The magnetization curve of the spin-½ Heisenberg cross-coupled ladder

Each cell n ∈ ℤ has spins aₙ and bₙ of length ½ (ħ = 1), and

H = H₀ − h Sᶻ_total, with H₀ = Σₙ [aₙ·aₙ₊₁ + bₙ·bₙ₊₁ + 0.75 (aₙ·bₙ + aₙ·bₙ₊₁ + bₙ·aₙ₊₁)].

Bound M, the ground state's Sᶻ per cell, for h ≥ 0.

Bounds on energies, M and h are rounded outwards (lower ones down, upper ones up). Widths come from the printed bounds.

Let e(h) be the ground-state energy per cell. At h = 0.9, the translates of

K = 0.58 a₁·a₂ + 0.42 a₂·a₃ + b₁·b₂ + 0.78 a₁·b₁ − 0.03 a₂·b₂ + 0.75 a₁·b₂ + 0.4 b₁·a₂ + 0.35 b₂·a₃ − 0.26 aᶻ₁ − 0.58 aᶻ₂ − 0.06 aᶻ₃ − 0.36 bᶻ₁ − 0.54 bᶻ₂

add up to H. The lowest sectors of K begin at −0.111 for total Sᶻ = −3/2 (5 states), −1.416 for −½ (10), −1.4203 for ½ (10) and −1.019 for 3/2 (5). So e(0.9) ≥ −1.421.

Below, L ≤ e comes in the same way from clusters of up to eleven spins, with optimized weights. These are separate certificates, which are not printed, and L(0.9) = −1.146 improves on the bound from K. A matrix-product state with ⟨H₀⟩ ≤ ε and magnetization m (both rounded safely) gives e ≤ U = ε − hm, rounded up. Reversing all spins shows that M ≥ 0 for h > 0. A ground state at h is a trial state at h′, so (h′ − h)M ≤ U(h) − L(h′), and the best h′ on each side gives the last column. A cluster certificate proves M = 1 for h > 3.501.

h | ε | m | U | L | proved M
0 | −1.0491 | 0 | −1.0491 | −1.082 | within ±0.11
0.3 | −1.0491 | 0 | −1.0491 | −1.089 | 0 to 0.17
0.6 | −1.0101 | 0.0879 | −1.0628 | −1.112 | 0 to 0.24
0.9 | −0.9567 | 0.1591 | −1.0998 | −1.146 | 0.01 to 0.31
1.2 | −0.881 | 0.2312 | −1.1584 | −1.201 | 0.07 to 0.37
1.5 | −0.7787 | 0.3069 | −1.239 | −1.28 | 0.15 to 0.45
1.8 | −0.6455 | 0.3875 | −1.343 | −1.377 | 0.23 to 0.52
2.1 | −0.4773 | 0.4737 | −1.472 | −1.506 | 0.32 to 0.61
2.4 | −0.2739 | 0.5641 | −1.6277 | −1.65301 | 0.41 to 0.69
2.7 | −0.0432 | 0.6546 | −1.8106 | −1.837 | 0.52 to 0.76
3 | 0.2105 | 0.7436 | −2.0203 | −2.036 | 0.61 to 0.85
3.3 | 0.5307 | 0.845 | −2.2578 | −2.274 | 0.73 to 0.94
3.6 | 1.0625 | 1 | −2.5375 | −2.5375 | 1

The trial states stay at m ≈ 0 from h = 0 to 0.3, but with U − L up to 0.0399 there, M is held only loosely. The trial state at h = 0 has, averaged over n, ⟨aₙ·aₙ₊₁⟩ = −0.387, ⟨bₙ·bₙ₊₁⟩ = −0.387, ⟨aₙ·bₙ⟩ = 0.240, ⟨aₙ·bₙ₊₁⟩ = −0.303 and ⟨bₙ·aₙ₊₁⟩ = −0.303.

At h = 0.3, the rows 0 and 0.9 give (−1.082 + 1.0491)/0.3 ≤ M ≤ (−1.0491 + 1.146)/0.6. That interval depends on the cluster (a run of sites in the order a₁, b₁, a₂, …) as follows. The row a₁…a₃ beats the −1.421 of K on the same cluster, because K has simple weights in place of the optimal ones.

best of up to three clusters of each length, by the sum of both L | L(0) | L(0.9) | M(0.3) | width, as a part of saturation | time
a₁…b₂ | −1.608 | −1.608 | 0 to 0.94 | 94% | 0.04 s
a₁…a₃ | −1.341 | −1.414 | 0 to 0.61 | 61% | 0.08 s
a₁…b₃ | −1.139 | −1.223 | 0 to 0.29 | 29% | 0.1 s
a₁…a₄ | −1.139 | −1.218 | 0 to 0.29 | 29% | 0.2 s
a₁…b₄ | −1.139 | −1.177 | 0 to 0.22 | 22% | 0.6 s
a₁…a₅ | −1.113 | −1.174 | 0 to 0.21 | 21% | 2 s
a₁…b₅ | −1.082 | −1.153 | 0 to 0.18 | 18% | 4 s
first table (up to 11 spins) | −1.082 | −1.146 | 0 to 0.17 | 17% | 10 s

The rounded table can't prove an exactly flat plateau, but it limits how wide one can be. A state of magnetization M has ⟨H₀⟩ ≥ L + hM for every row of the first table. To be a ground state it must lie at or below every trial energy, which is possible only between the fields listed here for chosen values of M.

M | ⟨H₀⟩ ≥ | lowest h | highest h
0 | −1.082 | 0 | (−0.9567 + 1.082)/0.1591 ≤ 0.79
1/2 | −0.45301 | (−0.45301 + 0.6455)/(0.5 − 0.3875) ≥ 1.71 | (−0.0432 + 0.45301)/(0.6546 − 0.5) ≤ 2.66